Bazley's bounds for a two-electron quantum dot

Two electrons in ℝ² have H = ½(p₁² + p₂² + r₁² + r₂²) + V in oscillator units, with V = 0.3/r at distance r. In effective atomic units that is ω = 100/9. E is the lowest level with relative angular momentum 0 (a singlet) and an unexcited centre of mass.

Bounds are rounded outwards (lower ones down, upper ones up). Gaps and other percentages come from the printed numbers.

Write the state as f(r) times the free exp(−r²/4). On f, H = 2 + K + V, and means ⟨…⟩ have the weight r exp(−r²/2). Here Krᵏ = k rᵏ − k² rᵏ⁻², so Kr² = −4 + 2r² and Kr⁴ = −16r² + 4r⁴. ⟨Krᵏ⟩ = 0 and ⟨r⟩ = μ = √(π/2) ≈ 1.253314 give ⟨r⁻¹⟩ = μ, ⟨r²⟩ = 2, ⟨r³⟩ = 3μ, ⟨r⁴⟩ = 8, ⟨r⁵⟩ = 15μ, ⟨r⁶⟩ = 48, ⟨r⁷⟩ = 105μ, ⟨r⁸⟩ = 384 and ⟨r⁹⟩ = 945μ.

K has eigenfunctions f₀ = 1, f₁ = 1 − (1/2)r² and f₂ = 1 − r² + (1/8)r⁴, at 0, 2 and 4, and ⟨f₁²⟩ = ⟨1 − r² + (1/4)r⁴⟩ = 1 − 2 + 2 = 1 and ⟨f₂²⟩ = ⟨1 − 2r² + (5/4)r⁴ − (1/4)r⁶ + (1/64)r⁸⟩ = 1 − 4 + 10 − 12 + 6 = 1. If P projects on the first n, Schwarz's inequality gives Bazley's V ≥ P(PV⁻¹P)⁻¹P. K plus this smaller operator is an n × n matrix with all other levels untouched, so its levels are lower bounds. V⁻¹ = r/0.3 needs
⟨f₀|r|f₀⟩ = ⟨r⟩ = μ
⟨f₀|r|f₁⟩ = ⟨r − (1/2)r³⟩ = μ − (3/2)μ = −(1/2)μ
⟨f₁|r|f₁⟩ = ⟨r − r³ + (1/4)r⁵⟩ = μ − 3μ + (15/4)μ = (7/4)μ
⟨f₀|r|f₂⟩ = ⟨r − r³ + (1/8)r⁵⟩ = μ − 3μ + (15/8)μ = −(1/8)μ
⟨f₁|r|f₂⟩ = ⟨r − (3/2)r³ + (5/8)r⁵ − (1/16)r⁷⟩ = μ − (9/2)μ + (75/8)μ − (105/16)μ = −(11/16)μ
⟨f₂|r|f₂⟩ = ⟨r − 2r³ + (5/4)r⁵ − (1/4)r⁷ + (1/64)r⁹⟩ = μ − 6μ + (75/4)μ − (105/4)μ + (945/64)μ = (145/64)μ.
Normalized, V⁻¹ ≈ [[4.178, −2.089, −0.5222], [−2.089, 7.311, −2.872], [−0.5222, −2.872, 9.465]], which is inverted before rounding.
n = 1 gives the level 0.3/(μ) ≈ 0.239 < 2, so E − 2 ≥ 0.239.
For n = 2, inverting and adding K gives [[0.279, 0.080], [0.080, 2.160]], with lowest eigenvalue 1.2195 − √(0.9405² + 0.080²) ≈ 0.276 < 4, so E − 2 ≥ 0.275.
For n = 3, inverting and adding K gives [[0.2972, 0.1037, 0.0479], [0.1037, 2.1915, 0.0638], [0.0479, 0.0638, 4.1277]], with lowest eigenvalue 0.291 < 6, so E − 2 ≥ 0.291.

From above, ⟨1/r − (1/2)r⟩ = μ − (1/2)μ = (1/2)μ and ⟨1/r − r + (1/4)r³⟩ = μ − μ + (3/4)μ = (3/4)μ give the Ritz matrix [[0.376, 0.188], [0.188, 2.282]], with lowest eigenvalue 1.329 − √(0.953² + 0.188²) ≈ 0.358. Here are the bounds on E − 2, with gaps relative to V's shift of this level, about 0.348.
n | lower | upper | gap
1 | 0.239 | 0.376 | 39%
2 | 0.275 | 0.358 | 24%
4 | 0.299 | 0.352 | 15%
8 | 0.315 | 0.350 | 10%
16 | 0.325 | 0.349 | 6.9%
32 | 0.332 | 0.349 | 4.9%
The last step divides the gap by 6.9/4.9 ≈ 1.4 ≈ 2^0.5, and 93% of the rest is the lower bound's, measured from the middle of the final enclosure. Even functions miss the cusp f′(0)/f(0) = 3/10. Inner projections and Rayleigh–Ritz on 8 powers of r, odd ones included (30 ms), give 0.347797614 ≤ E − 2 ≤ 0.347797629. Altogether 2.347797614 ≤ E ≤ 2.347797629.